Young-diagram inequalities for an SU(3) strip with four sites, one triangle, one square and one pendant site per cell

For each n ∈ ℤ, the sites aₙ, bₙ, cₙ and dₙ have three states (colours), P swaps two sites, and

H = Σₙ [2 [P(aₙ, bₙ) + P(aₙ, aₙ₊₁)] + 3 [P(aₙ, dₙ) + P(dₙ, aₙ₊₁) + P(bₙ, cₙ) + P(bₙ, bₙ₊₁)]].

Bound the ground-state energy per cell, e, in exact rationals.

Bounds are rounded outwards (lower ones down, upper ones up), but values after ≈ are rounded to the nearest. The gap and percentages come from the printed bounds.

Averaged over n, let x = ⟨P(aₙ, bₙ)⟩, y = ⟨P(aₙ, dₙ) + P(dₙ, aₙ₊₁)⟩/2, z = ⟨P(aₙ, aₙ₊₁)⟩, u = ⟨P(bₙ, cₙ)⟩ and v = ⟨P(bₙ, bₙ₊₁)⟩, so that e = 2x + 6y + 2z + 3u + 3v. A block here is two groups of sites, with one coupling inside each and one between them. The sum P(A) of all swaps in a group equals Σ(column − row) over the boxes of its Young diagram, which has at most three rows and is written by row lengths. The swaps across are P(A; B) = P(A ∪ B) − P(A) − P(B), and α⊗β → γ gives the diagrams of A, B and A ∪ B. A block's lowest level, averaged over its images under the lattice's symmetries, is a linear inequality on the means, and a linear program combines these.

Single bonds give x ≥ −1, y ≥ −1, z ≥ −1, u ≥ −1 and v ≥ −1, so e ≥ −2 − 6 − 2 − 3 − 3 = −16. Such blocks of three gain nothing in x, y, z, u and v alone.

Blocks of four sites:
- P(d₁, b₂, d₂; a₂) is least for [21]⊗[1] → [211], at −2 − 0 = −2, so x + 2y ≥ −2 (the last optimum had −3).
- P(a₁, b₂; b₁, a₂) is least for [11]⊗[2] → [211], at −2 + 1 − 1 = −2, tied with [2]⊗[11] → [211] and [2]⊗[2] → [22], so 2x + z + v ≥ −2 (was −4).
- P(d₁, d₂, a₃; a₂) is least for [21]⊗[1] → [211], at −2 − 0 = −2, so 2y + z ≥ −2 (was −3).
- P(b₁, c₂, b₃; b₂) is least for [21]⊗[1] → [211], at −2 − 0 = −2, so u + 2v ≥ −2 (was −3).
Then e = (4/3)(x + 2y) + (1/3)(2x + z + v) + (5/3)(2y + z) + (5/3)u + (4/3)(u + 2v) ≥ −8/3 − 2/3 − 10/3 − 5/3 − 8/3 = −11. An optimal point is x = −1/2, y = −3/4, z = −1/2, u = −1, v = −1/2.

Blocks of up to five sites:
- P(d₁, b₂, d₂, a₃; a₂) is least for [22]⊗[1] → [221], at −2 − 0 = −2, tied with [31]⊗[1] → [311], so x + 2y + z ≥ −2 (was −5/2).
- P(b₁, a₂, c₂, b₃; b₂) is least for [22]⊗[1] → [221], at −2 − 0 = −2, tied with [31]⊗[1] → [311], so x + u + 2v ≥ −2 (was −5/2).
- P(a₁, d₁, d₂, a₃; a₂) is least for [22]⊗[1] → [221], at −2 − 0 = −2, tied with [31]⊗[1] → [311], so y + z ≥ −1 (was −5/4).
- 2P(a₁, a₂; d₁) − P(a₁, a₂) is least for [11]⊗[1] → [111], at 2(−3 + 1) − (−1) = −3, tied with [2]⊗[1] → [21], so 4y − z ≥ −3.
Then e = (1/2)(x + 2y + z) + (3/2)(x + u + 2v) + (11/5)(y + z) + (7/10)(4y − z) + (3/2)u ≥ −1 − 3 − 11/5 − 21/10 − 3/2 = −49/5 = −9.8. An optimal point is x = −1/5, y = −4/5, z = −1/5, u = −1, v = −2/5.

Blocks of six sites:
- P(a₁, d₁, b₂, d₂, a₃; a₂) is least for [32]⊗[1] → [321], at 0 − 2 = −2, tied with [41]⊗[1] → [411], so x + 2y + 2z ≥ −2 (was −11/5).
Then e = (1/2)(x + 2y + 2z) + (3/2)(x + u + 2v) + (9/5)(y + z) + (4/5)(4y − z) + (3/2)u ≥ −1 − 3 − 9/5 − 12/5 − 3/2 = −97/10 = −9.7. An optimal point is x = 0, y = −4/5, z = −1/5, u = −1, v = −1/2.

Bring in the uncoupled p = ⟨P(bₙ, cₙ₊₁) + P(cₙ, bₙ₊₁)⟩/2 and q = ⟨P(bₙ, bₙ₊₂)⟩, which must cancel in the end:
- 3P(b₁, c₂, b₃; b₂) − P(b₁, c₂, b₃) is least for [21]⊗[1] → [211], at 3(−2 − 0) − 0 = −6, tied with [3]⊗[1] → [31], so 3u + 6v − 2p − q ≥ −6.
- 2P(c₁, c₂, b₃; b₁, b₂) + P(b₁, b₂) is least for [21]⊗[2] → [221], at 2(−2 − 0 − 1) + 1 = −5, tied with [3]⊗[11] → [311], so 4u + 3v + 4p + 2q ≥ −5.
Then e = (7/5)(x + 2y + 2z) + (3/5)(x + u + 2v) + (4/5)(4y − z) + (6/5)u + (6/25)(3u + 6v − 2p − q) + (3/25)(4u + 3v + 4p + 2q) ≥ −14/5 − 6/5 − 12/5 − 6/5 − 36/25 − 3/5 = −241/25 = −9.64. An optimal point is x = −1/15, y = −119/150, z = −13/75, u = −1, v = −7/15, p = 1/15, q = 1/15.

Bring in the uncoupled r = ⟨P(cₙ, cₙ₊₁)⟩ and t = ⟨P(bₙ, cₙ₊₂) + P(cₙ, bₙ₊₂)⟩/2, which must cancel in the end:
- 2P(c₁, b₂; b₁) − P(c₁, b₂) is least for [11]⊗[1] → [111], at 2(−3 + 1) − (−1) = −3, tied with [2]⊗[1] → [21], so 2u + 2v − p ≥ −3.
- 3P(c₁, c₂, b₃; b₁, b₂) + P(c₁, c₂, b₃) + 3P(b₁, b₂) is least for [21]⊗[11] → [221], at 3(−2 − 0 + 1) + 0 + 3×(−1) = −6, tied with [21]⊗[2] → [221] and [3]⊗[11] → [311], so 6u + 6v + 7p + 3q + r + t ≥ −6.
- −3P(b₂, c₂, b₃; c₁) + P(b₂, c₂, b₃) is least for [111]⊗[1] → [211], at −3(−2 + 3) + (−3) = −6, tied with [21]⊗[1] → [31] and [3]⊗[1] → [4], so u + v − 2p − 3r − 3t ≥ −6.
Then e = (7/5)(x + 2y + 2z) + (3/5)(x + u + 2v) + (4/5)(4y − z) + (156/125)u + (3/125)(2u + 2v − p) + (27/125)(3u + 6v − 2p − q) + (9/125)(6u + 6v + 7p + 3q + r + t) + (3/125)(u + v − 2p − 3r − 3t) ≥ −14/5 − 6/5 − 12/5 − 156/125 − 9/125 − 162/125 − 54/125 − 18/125 = −1199/125 = −9.592. An optimal point is x = −3/25, y = −197/250, z = −19/125, u = −1, v = −11/25, p = 3/25, q = 3/25, r = 22/25, t = 14/25.

All two-group blocks of up to six among nine consecutive sites (ordered a₁, b₁, c₁, d₁, a₂, …), with 23 unknowns, stay at −1199/125. The uncoupled p, q, r and t were picked with hindsight, by trying subsets of the means in this program's certificate.

From above, take products of antisymmetrized blocks. A swap is −1 inside one, and between blocks its mean is the chance of equal colours. Periods of 1, 2 and 3 cells were searched.
- Single sites, repeated every two cells: give colour 1 to a₁, c₁, b₂, colour 2 to b₁, d₁, c₂, d₂ and colour 3 to a₂. Then x = 0, y = 0, z = 0, u = 0 and v = 0, so e ≤ 0.
- Pairs, repeated every three cells: antisymmetrize a₁d₁ in colours {1, 2}, b₁c₁ in colours {1, 3}, b₂c₂ in colours {1, 2}, d₂a₃ in colours {1, 2} and b₃c₃ in colours {2, 3}; give colour 3 to a₂, d₃. Then x = (2×1/4 + 0)/3 = 1/6, y = (4×0 − 2×1)/6 = −1/3, z = (2×0 + 1/2)/3 = 1/6, u = −1 and v = 1/4, so e ≤ −43/12 ≈ −3.5833.
- Up to three sites, repeated every three cells: antisymmetrize a₁d₁a₂ in a singlet, b₁c₁ in colours {1, 2}, b₂c₂ in colours {1, 3}, d₂a₃d₃ in a singlet and b₃c₃ in colours {2, 3}. Then x = 1/3, y = (−4×1 + 2×1/3)/6 = −5/9, z = (−1 + 2×1/3)/3 = −1/9, u = −1 and v = 1/4, so e ≤ −185/36 ≈ −5.1389.

Numerically, weighted clusters of 9 sites certify e ≥ −9.249 (0.3 s for the best cluster tried), and a matrix-product state of bond dimension 32 certifies e ≤ −7.278 (5 s). The gap between the rational bounds −1199/125 and −185/36 is 4.45, about 35% of the best upper bound's depth below the infinite-temperature energy of 16/3.

The matrix-product state has x = −0.008, y = −0.631, z = −0.127, u = −0.844, v = −0.231, p = 0.166, q = 0.423, r = 0.384 and t = 0.300 (uncertified).

With coupling J on the y, u and v bonds, e = 2x + 2Jy + 2z + Ju + Jv. Keep to coupled pairs. Other blocks then matter too:
- P(a₁, b₂, a₃; a₂) is least for [21]⊗[1] → [211], at −2 − 0 = −2, so x + 2z ≥ −2.

J | optimal x, y, z, u, v | e ≥
0 to 2/3 | −1, 0, −1/2, −1, 1/2 | −3 − (1/2)J
2/3 to 4/3 | −1, −1/2, 0, −1, 0 | −2 − 2J
4/3 to 12/7 | −1/2, −3/4, 0, −1, −1/4 | −1 − (11/4)J
12/7 to 8 | 0, −4/5, −1/5, −1, −1/2 | −2/5 − (31/10)J